Foreseeing from small pieces where a 2-RDM bound needs help: 6 electrons in 6 orbitals of ketene with its C1–H4 and C1–H5 bonds stretched to 1.45 Å

Ketene (C₂H₂O, SMILES C=C=O, with its heavy atoms numbered from the left), with its C1–H4 and C1–H5 bonds stretched from 1.07 to 1.45 Å. Bond lengths in Å: C1–C2 1.29; C2–O 1.16. We keep 6 electrons in 6 localized RHF/def2-SVP orbitals, and freeze the other 16. Filled in the mean field: 1 = σ(C1–H4), 2 = σ(C1–H5), 3 = π(C1–C2). Empty: 4 = π*(C1–C2–O), 5 = σ*(C1–H4), 6 = σ*(C1–H5).

H = Σ h_pq E_pq + ½ Σ (pq|rs)(E_pq E_rs − δ_qr E_ps), where E_pq = a_p†a_q + b_p†b_q, and a and b annihilate up and down electrons. Our bounds are for this finite model, defined by these rounded integrals, with h_pq = h_qp, (pq|rs) = (qp|rs) = (rs|pq) and all others zero. Repulsion integrals under 10 were replaced by their mean field. All energies are in millihartree.
h11 = −2555, h22 = −2555, h33 = −2373, h44 = −1785, h55 = −2050, h66 = −2050, h12 = −109, h15 = −359, h16 = −38, h25 = −38, h26 = −359, h34 = −313, h56 = −11
(11|11) = 571, (11|22) = 342, (11|33) = 375, (11|44) = 333, (11|55) = 557, (11|66) = 346, (22|22) = 571, (22|33) = 375, (22|44) = 333, (22|55) = 346, (22|66) = 557, (33|33) = 481, (33|44) = 452, (33|55) = 370, (33|66) = 370, (44|44) = 500, (44|55) = 327, (44|66) = 327, (55|55) = 590, (55|66) = 351, (66|66) = 590
(12|12) = 15, (13|13) = 21, (14|14) = 16, (15|15) = 155, (16|16) = 16, (23|23) = 21, (24|24) = 16, (25|25) = 16, (26|26) = 155, (34|34) = 118, (35|35) = 14, (36|36) = 14, (45|45) = 12, (46|46) = 12, (56|56) = 17
(11|12) = 20, (11|15) = 16, (11|25) = 26, (11|26) = 90, (11|34) = 80, (22|12) = 20, (22|15) = 90, (22|16) = 26, (22|26) = 16, (22|34) = 80, (33|15) = 96, (33|26) = 96, (33|34) = 24, (33|56) = −19, (44|15) = 82, (44|26) = 82, (44|34) = −42, (44|56) = −16, (55|12) = 16, (55|15) = −10, (55|25) = 24, (55|26) = 96, (55|34) = 85, (66|12) = 16, (66|15) = 96, (66|16) = 24, (66|26) = −10, (66|34) = 85
(12|15) = 14, (12|16) = 12, (12|25) = 12, (12|26) = 14, (12|34) = 17, (12|56) = 11, (13|14) = 16, (13|24) = 10, (13|35) = 15, (13|45) = 14, (14|23) = 10, (14|35) = 12, (14|45) = 13, (15|26) = 43, (15|34) = 35, (15|56) = −10, (16|56) = 13, (23|24) = 16, (23|36) = 15, (23|46) = 14, (24|36) = 12, (24|46) = 13, (25|56) = 13, (26|34) = 35, (26|56) = −10, (35|45) = 13, (36|46) = 13

We want to raise a lower bound on the energy E of the lowest singlet. In a large molecule, trying every condition would be too slow. Can small pieces of it, as in the method of increments, tell us which to add? The variational 2-RDM (two-electron reduced density matrix) lower bound, or bootstrap, is a semidefinite program. Its unknowns are the one- and two-body moments (expectation values), and it minimizes ⟨H⟩ under conditions that the true state meets. The moments that it finds, the minimizer, need not be those of any state. They can be taken real, and averaged over spin rotations and the changes of orbitals' signs that leave H unchanged. We start with the sum rules ⟨N⟩ = 6, ⟨E_pq N⟩ = 6⟨E_pq⟩ and ⟨S²⟩ = 0, and with ⟨O†O⟩ ≥ 0 for every O that removes two electrons (the P condition), adds two (Q) or moves one (G). At each step we try several further conditions, and keep the cheapest that gains at least two thirds as much as the best.

For orbital 1, say, α1 = a1†a1, β1 = b1†b1, α1′ = 1 − α1, n1 = E11, m1 = 2 − n1, S1 is its spin, and z1, s1 and d1 project on zero, single and double occupation. A configuration lists the number of electrons in each orbital. The upper bound comes from a trial state, here the lowest singlet eigenvector, at −9159.242. Its main configurations, with their weights rounded down, are 222000 93.5%, 022020 1.9%, 202002 1.9%, 220200 1.6%, 121110 0.24%, 211101 0.24%. Numbers are computed in floating point unless they are called proved. Proved bounds are rounded outwards. Unproved energies and gains can be off by 1 in their last digit, as we round them so that they add up. Working uses the printed numbers, an expectation value given without working uses the unrounded moments, and a 0 may be a small number rounded.

We group each empty orbital with the filled one with which it has the largest exchange integral (pq|pq), which gives {1,5}, {2,6} and {3,4}. A piece is a few of these groups, with the other orbitals frozen at their mean-field occupations. P, Q and G are exact for two electrons or two holes, so the error starts with pairs of groups. We compare them with the lowest singlet of each such piece that has two to four empty orbitals.
piece | filled orbitals | largest integral that excites both | gap
{1,2,5,6} | σ(C1–H4) and σ(C1–H5) | (15|26) = 43 | 0.968
{1,3,4,5} | σ(C1–H4) and π(C1–C2) | (15|34) = 35 | 1.497
{2,3,4,6} | σ(C1–H5) and π(C1–C2) | (26|34) = 35 | 1.497
If these errors simply added, the whole bound's would be 3.962.

Step 1. P, Q and G give −9163.718, which leaves a gap of 4.476. We show a few of the moments, rounded, in units of 10⁻⁴. We mostly pick ones that differ a lot from the trial state's, or that a test below depends on.
moment | meaning | trial state | minimizer
z3 | π(C1–C2) empty | 172 | 216
m1n5 | holes in σ(C1–H4) times electrons in σ*(C1–H4) | 859 | 935
m3n5 | holes in π(C1–C2) times electrons in σ*(C1–H4) | 49 | 143
m3n6 | holes in π(C1–C2) times electrons in σ*(C1–H5) | 49 | 143
S3·S4 | spin correlation of π(C1–C2) and π*(C1–C2–O) | −13 | −12
E43² | a pair from π(C1–C2) to π*(C1–C2–O) | −2578 | −2752
E65² | a pair from σ*(C1–H4) to σ*(C1–H5) | 45 | 161
Against the trial state, the minimizer changes the terms of H that move no electrons by +5.48. Among the others, it saves most on moving a pair from π(C1–C2) to π*(C1–C2–O) (−2.06), then a pair from σ(C1–H4) to σ*(C1–H4) (−1.55), then a pair from σ(C1–H5) to σ*(C1–H5) (−1.55).
With K = n4 + n5 + n6 electrons excited, ⟨K(K − 1)⟩/⟨K⟩ would be 1 for double excitations alone. It is 1.09 in the trial state and 1.50 in the minimizer, whose excitations come in larger bunches.

To find the numbered tests, we scan thousands of simple inequalities at the minimizer, and pick a few that it breaks, favouring short ones with a large estimated gain.

(1) The spin of π(C1–C2) can't pair fully with σ(C1–H4), σ(C1–H5) and π*(C1–C2–O) at once. They have spin j ≤ 3/2, and its product with a spin ½ is at least −(j + 1)/2. So S3·(S1 + S2 + S4) ≥ −(5/4) s3.
⟨(5/4) s3 + S1·S3 + S2·S3 + S3·S4⟩ = (5/4)(21) + (−12) + (−12) + (−12) = −9.75, which is impossible. The trial state gives 20.9.

Erdahl's T1 condition is ⟨O†O + OO†⟩ ≥ 0 for any sum O of products of three annihilators. The three-body terms cancel.
(2) This tests the amplitude for moving a pair from σ*(C1–H4) to σ*(C1–H5) with the T1 operators u = a1a5b5 and v = a1a6b6, writing (u,v) for ⟨u†v + vu†⟩.
(u,u) = ⟨α1α5β5 + α1′α5′β5′⟩ = ⟨½ m1 + d5 − ½ m1n5⟩ = ½(485) + 226 − ½(935) = 1
(v,v) = ⟨α1α6β6 + α1′α6′β6′⟩ = ⟨½ m1 + d6 − ½ m1n6⟩ = ½(485) + 226 − ½(135) = 401
(u,v) = ⟨a6†b6†b5a5⟩ = ⟨½ E65²⟩ = ½(161) = 80.5
For O = 7u − v, (O,O) = 49(1) + 401 − 14(80.5) = −677, which is impossible. The trial state gives 273.

T2 is like T1, but for products of a creator followed by two annihilators. Braces limit O to some orbitals. Doublet or quartet limits O to that spin. We can ask that a few orbitals have a positive reduced density matrix, with only the electron numbers and spins that the other orbitals can complete. Its higher moments are new unknowns, shared with any other condition on those orbitals.
A condition's cost is its number of Lagrange multipliers: one for an equation or inequality, and r(r + 1)/2 for each spin block with r rows, which makes 2034 for P, Q and G. Its gain is the rise in the bound when we add it and solve again. Its gain in its piece is defined in the same way, for the piece made of its own orbitals, with the conditions kept so far that lie there.
condition | cost | gain in its piece | gain
T1 on {1,2,5,6} | 220 | 0.847 | 0.961
T1 on {1,3,4,5} | 220 | 1.414 | 0.985
quartet T2 on {2,3,4,6} | 300 | 1.414 | 1.101
density matrix of {1,2,5,6} | 860 | 0.968 | 1.199
density matrix of {1,3,4,5} | 860 | 1.497 | 1.372
density matrix of {2,3,4,6} | 860 | 1.497 | 1.372
We keep T1 on {1,3,4,5}, and the gap falls to 3.491.

Step 2. The unit is now 10⁻⁵.
moment | meaning | trial state | minimizer
m2n4 | holes in σ(C1–H5) times electrons in π*(C1–C2–O) | 481 | 1436
m3n4 | holes in π(C1–C2) times electrons in π*(C1–C2–O) | 7377 | 8185
n4n6 | electrons in π*(C1–C2–O) times electrons in σ*(C1–H5) | 455 | 1489
S2·S4 | spin correlation of σ(C1–H5) and π*(C1–C2–O) | 36 | 167
E62² | a pair from σ(C1–H5) to σ*(C1–H5) | −28049 | −28982
⟨K(K − 1)⟩/⟨K⟩ is 1.36, against 1.09 in the trial state.

The negative eigenvalues of the whole T1 matrix, over spin orbitals, add up to −8818 in those units, with most weight on products of the orbitals 234 (11%), 236 (10%), 156 (9%) and 246 (9%). Those of T2 add up to −41197, led by 2†15 (4%), 5†26 (4%), 2†26 (3%) and 6†34 (3%).

(3) X = m3 − n4, or 2 less the electrons in π(C1–C2) and π*(C1–C2–O), takes integer values, so X² ≥ X.
⟨X⟩ = ⟨m3 − n4⟩ = 4517 − 4268 = 249
⟨X²⟩ = ⟨m3 + n4 + 2 z3 + 2 d4 − 2 m3n4⟩ = 4517 + 4268 + 2(1979) + 2(1856) − 2(8185) = 85
⟨½X(X − 1)⟩ = ½(85) − ½(249) = −82, which is impossible. The trial state gives 54.

(4) The spin of π*(C1–C2–O) can couple to σ(C1–H5) only while that holds one electron, and S2·S4 is −¾ in a singlet and ¼ in a triplet. So S2·S4 ≤ ¼ s2.
⟨¼ s2 − S2·S4⟩ = ¼(305) − 167 ≈ −91, which is impossible. The trial state gives 89.

condition | cost | gain in its piece | gain
T1 on {1,2,5,6} | 220 | 0.847 | 0.915
quartet T2 on {2,3,4,6} | 300 | 1.414 | 1.046
density matrix of {1,2,5,6} | 860 | 0.968 | 1.294
density matrix of {1,3,4,5} | 860 | 0.082 | 0.387
density matrix of {2,3,4,6} | 860 | 1.497 | 1.437
We keep quartet T2 on {2,3,4,6}, and the gap falls to 2.445.

Step 3. The unit is now 10⁻⁴.
moment | meaning | trial state | minimizer
m3n4 | holes in π(C1–C2) times electrons in π*(C1–C2–O) | 738 | 777
m3n5 | holes in π(C1–C2) times electrons in σ*(C1–H4) | 49 | 120
m3n6 | holes in π(C1–C2) times electrons in σ*(C1–H5) | 49 | 122
E23E31 | electrons from π(C1–C2) to σ(C1–H5) and from σ(C1–H4) to π(C1–C2) | 1 | −61
E61E52 | electrons from σ(C1–H4) to σ*(C1–H5) and from σ(C1–H5) to σ*(C1–H4) | 328 | 706
⟨K(K − 1)⟩/⟨K⟩ is 1.33, against 1.09 in the trial state.

(5) This tests the amplitude for moving an electron from σ(C1–H4) to σ(C1–H5) with the T1 operators u = a1a3a4 and v = a2a3a4.
(u,u) = ⟨α1α3α4 + α1′α3′α4′⟩ = ⟨½ n4 + ¼ m1m3 − ¼ m1n4 − ¼ m3n4 + ⅓ S1·S3 + ⅓ S1·S4 + ⅓ S3·S4⟩ = ½(410) + ¼(102) − ¼(87) − ¼(777) + ⅓(−25) + ⅓(9) + ⅓(−11) = 5.5
(v,v) = ⟨α2α3α4 + α2′α3′α4′⟩ = ⟨½ n4 + ¼ m2m3 − ¼ m2n4 − ¼ m3n4 + ⅓ S2·S3 + ⅓ S2·S4 + ⅓ S3·S4⟩ = ½(410) + ¼(113) − ¼(101) − ¼(777) + ⅓(−25) + ⅓(8) + ⅓(−11) ≈ 4.4
(u,v) = ⟨−a2†a1α3′ + a2†a1α4⟩ = ⟨−⅙ E21m3 + ⅙ E21n4 − ⅙ E23E31 − ⅙ E41E24⟩ = −⅙(−45) + ⅙(−4) − ⅙(−61) − ⅙(11) ≈ 15.2
For O = u − v, (O,O) = 5.5 + 4.4 − 2(15.2) = −20.5, which is impossible. The trial state gives 10.9.

T2′ extends T2 by letting each of its two squares add its own single annihilators, on any of the same orbitals, to O.
condition | cost | gain in its piece | gain
T1 on {1,2,5,6} | 220 | 0.847 | 0.763
T1 on {2,3,4,6} | 220 | 0.000 | 0.041
quartet T2 on {1,3,4,5} | 300 | 0.000 | 0.053
density matrix of {1,3,4,5} | 860 | 0.082 | 0.482
density matrix of {2,3,4,6} | 860 | 0.082 | 0.391
T2′ on {1,2,5,6} | 2928 | 0.949 | 0.758
T2′ on {2,3,4,6} | 2928 | 0.063 | 0.135
The last addition has raised the gain of the density matrix of {1,3,4,5} from 0.387 to 0.482. We keep T1 on {1,2,5,6}, and the gap falls to 1.682.

Step 4.
moment | meaning | trial state | minimizer
m2m3 | holes in σ(C1–H5) times holes in π(C1–C2) | 46 | 84
m3n4 | holes in π(C1–C2) times electrons in π*(C1–C2–O) | 738 | 773
m3n6 | holes in π(C1–C2) times electrons in σ*(C1–H5) | 49 | 94
E64² | a pair from π*(C1–C2–O) to σ*(C1–H5) | 46 | 76
E61E52 | electrons from σ(C1–H4) to σ*(C1–H5) and from σ(C1–H5) to σ*(C1–H4) | 328 | 515
Against the trial state, the minimizer changes the terms of H that move no electrons by +3.27. Among the others, it saves most on moving two electrons from σ(C1–H4) and σ(C1–H5) to σ*(C1–H4) and σ*(C1–H5) (−0.82), then two electrons from σ(C1–H5) and π(C1–C2) to π*(C1–C2–O) and σ*(C1–H5) (−0.81), then two electrons from σ(C1–H4) and π(C1–C2) to π*(C1–C2–O) and σ*(C1–H4) (−0.78).

The negative eigenvalues of T1 add up to −352, led by 246 (10%), 236 (10%), 135 (9%) and 145 (9%). Those of T2 add up to −1556, led by 4†34 (4%), 3†26 (4%), 3†15 (4%) and 3†34 (4%).

(6) This tests the amplitude for moving a pair from π*(C1–C2–O) to σ*(C1–H5) with the T1 operators u = a3a4b4, v = a3a5b5 and w = a3a6b6.
(u,u) = ⟨α3α4β4 + α3′α4′β4′⟩ = ⟨½ m3 + d4 − ½ m3n4⟩ = 3
(v,v) = ⟨α3α5β5 + α3′α5′β5′⟩ = ⟨½ m3 + d5 − ½ m3n5⟩ = 386
(w,w) = ⟨α3α6β6 + α3′α6′β6′⟩ = ⟨½ m3 + d6 − ½ m3n6⟩ = 380
(u,v) = ⟨a5†b5†b4a4⟩ = ⟨½ E54²⟩ = 30
(u,w) = ⟨a6†b6†b4a4⟩ = ⟨½ E64²⟩ = 38
(v,w) = ⟨a6†b6†b5a5⟩ = ⟨½ E65²⟩ = 26
For O = 13u − v − w, (O,O) = 169(3) + 386 + 380 − 26(30) − 26(38) + 2(26) = −443, which is impossible. The trial state gives 77.

condition | cost | gain in its piece | gain
quartet T2 on {1,2,5,6} | 300 | 0.000 | 0.000
quartet T2 on {1,3,4,5} | 300 | 0.000 | 0.000
density matrix of {1,2,5,6} | 860 | 0.121 | 0.236
density matrix of {1,3,4,5} | 860 | 0.082 | 0.252
density matrix of {2,3,4,6} | 860 | 0.082 | 0.219
T2′ on {1,2,5,6} | 2928 | 0.102 | 0.039
T2′ on {2,3,4,6} | 2928 | 0.063 | 0.108
The last addition has cut the gain of quartet T2 on {1,3,4,5} from 0.053 to 0.000. We keep the density matrix of {1,3,4,5}, and the gap falls to 1.430.

Step 5.
moment | meaning | trial state | minimizer
m1n6 | holes in σ(C1–H4) times electrons in σ*(C1–H5) | 51 | 90
m2n6 | holes in σ(C1–H5) times electrons in σ*(C1–H5) | 859 | 893
m3n6 | holes in π(C1–C2) times electrons in σ*(C1–H5) | 49 | 82
n5n6 | electrons in σ*(C1–H4) times electrons in σ*(C1–H5) | 46 | 86
E51E62 | electrons from σ(C1–H4) to σ*(C1–H4) and from σ(C1–H5) to σ*(C1–H5) | −917 | −1007

(7) This tests the amplitude for moving two electrons from σ(C1–H5) and π*(C1–C2–O) to π(C1–C2) and σ*(C1–H5) with the T1 operators u = a2b3a6, v = a2b2a4 and w = a1b4a6.
(u,u) = ⟨α2β3α6 + α2′β3′α6′⟩ = ⟨½ n6 + ¼ m2m3 − ¼ m2n6 − ¼ m3n6 − ⅓ S2·S3 + ⅓ S2·S6 − ⅓ S3·S6⟩ = 13
(v,v) = ⟨α2β2α4 + α2′β2′α4′⟩ = ⟨½ n4 + z2 − ½ m2n4⟩ = 383
(w,w) = ⟨α1β4α6 + α1′β4′α6′⟩ = ⟨½ m1 − ¼ m1n4 − ¼ m1n6 + ¼ n4n6 − ⅓ S1·S4 + ⅓ S1·S6 − ⅓ S4·S6⟩ = 231
(u,v) = ⟨a6†b3†b2a4⟩ = ⟨⅓ E32E64 + ⅙ E62E34⟩ = −70
(u,w) = ⟨a1†b4†b3a2⟩ = ⟨⅓ E12E43 + ⅙ E42E13⟩ = −21
(v,w) = 0
For O = 16u + 3v + w, (O,O) = 256(13) + 9(383) + 231 + 96(−70) + 32(−21) + 6(0) = −386, which is impossible. The trial state gives 656.

condition | cost | gain in its piece | gain
density matrix of {1,2,5,6} | 860 | 0.121 | 0.269
density matrix of {2,3,4,6} | 860 | 0.082 | 0.165
T2′ on {1,3,4,5} | 2928 | 0.000 | 0.000
We keep the density matrix of {1,2,5,6}, and the gap falls to 1.161.

Step 6.
moment | meaning | trial state | minimizer
n5 | electrons in σ*(C1–H4) | 458 | 481
m3n4 | holes in π(C1–C2) times electrons in π*(C1–C2–O) | 738 | 760
m3n6 | holes in π(C1–C2) times electrons in σ*(C1–H5) | 49 | 74
E32² | a pair from σ(C1–H5) to π(C1–C2) | 47 | 77
E51E62 | electrons from σ(C1–H4) to σ*(C1–H4) and from σ(C1–H5) to σ*(C1–H5) | −917 | −995

The negative eigenvalues of T1 add up to −175, led by 236 (12%), 246 (10%), 134 (9%) and 145 (8%). Those of T2 add up to −762, led by 4†34 (6%), 4†26 (5%), 3†26 (4%) and 3†34 (4%).

(8) This tests the amplitude for moving a pair from σ(C1–H5) to π(C1–C2) with the T1 operators u = a3b3a4, v = a2b2a4 and w = a1b1a4.
(u,u) = ⟨α3β3α4 + α3′β3′α4′⟩ = ⟨½ n4 + z3 − ½ m3n4⟩ = ½(410) + 177 − ½(760) = 2
(v,v) = ⟨α2β2α4 + α2′β2′α4′⟩ = ⟨½ n4 + z2 − ½ m2n4⟩ = ½(410) + 210 − ½(70) = 380
(w,w) = ⟨α1β1α4 + α1′β1′α4′⟩ = ⟨½ n4 + z1 − ½ m1n4⟩ = ½(410) + 211 − ½(48) = 392
(u,v) = ⟨a3†b3†b2a2⟩ = ⟨½ E32²⟩ = ½(77) = 38.5
(u,w) = ⟨a3†b3†b1a1⟩ = ⟨½ E31²⟩ = ½(45) = 22.5
(v,w) = ⟨a2†b2†b1a1⟩ = ⟨½ E21²⟩ = ½(52) = 26
For O = 20u − 2v − w, (O,O) = 400(2) + 4(380) + 392 − 80(38.5) − 40(22.5) + 4(26) = −1164, which is impossible. The trial state gives 325.

condition | cost | gain in its piece | gain
T1 on {2,3,4,6} | 220 | 0.000 | 0.108
quartet T2 on {1,2,5,6} | 300 | 0.000 | 0.000
quartet T2 on {1,3,4,5} | 300 | 0.000 | 0.000
density matrix of {2,3,4,6} | 860 | 0.082 | 0.445
T2′ on {2,3,4,6} | 2928 | 0.063 | 0.243
The last addition has raised the gain of the density matrix of {2,3,4,6} from 0.165 to 0.445. We keep the density matrix of {2,3,4,6}, and the gap falls to 0.716.

At four of the six steps, a condition with the largest gain in its piece also gained most in the whole. These six additions cost 3320. Leaving out each addition in turn would lose 0.000, 0.000, 0.000, 0.347, 0.549 and 0.445. So quartet T2 on {2,3,4,6}, for one, could now be dropped. For comparison, P, Q and G would leave 0.842 with all of T1 at a cost of 2695, or 0.116 with all of T2′ at a cost of 30201.

For the conditions that we kept, the Lagrange multipliers write H as a constant plus terms with nonnegative expectation values (a sum-of-squares certificate, too long to print). Rounding them and the trial state, checking in exact arithmetic and rounding the result outwards proves −9159.959 ≤ E ≤ −9159.242.
Evaluating the certificate in the trial state shows where the remaining gap is, rounded so as to add up: 0.023 in P, 0.179 in Q, 0.264 in G, 0.062 in the density matrix of {1,3,4,5}, 0.126 in the density matrix of {1,2,5,6} and 0.062 in the density matrix of {2,3,4,6}. The other conditions have under 0.001 each.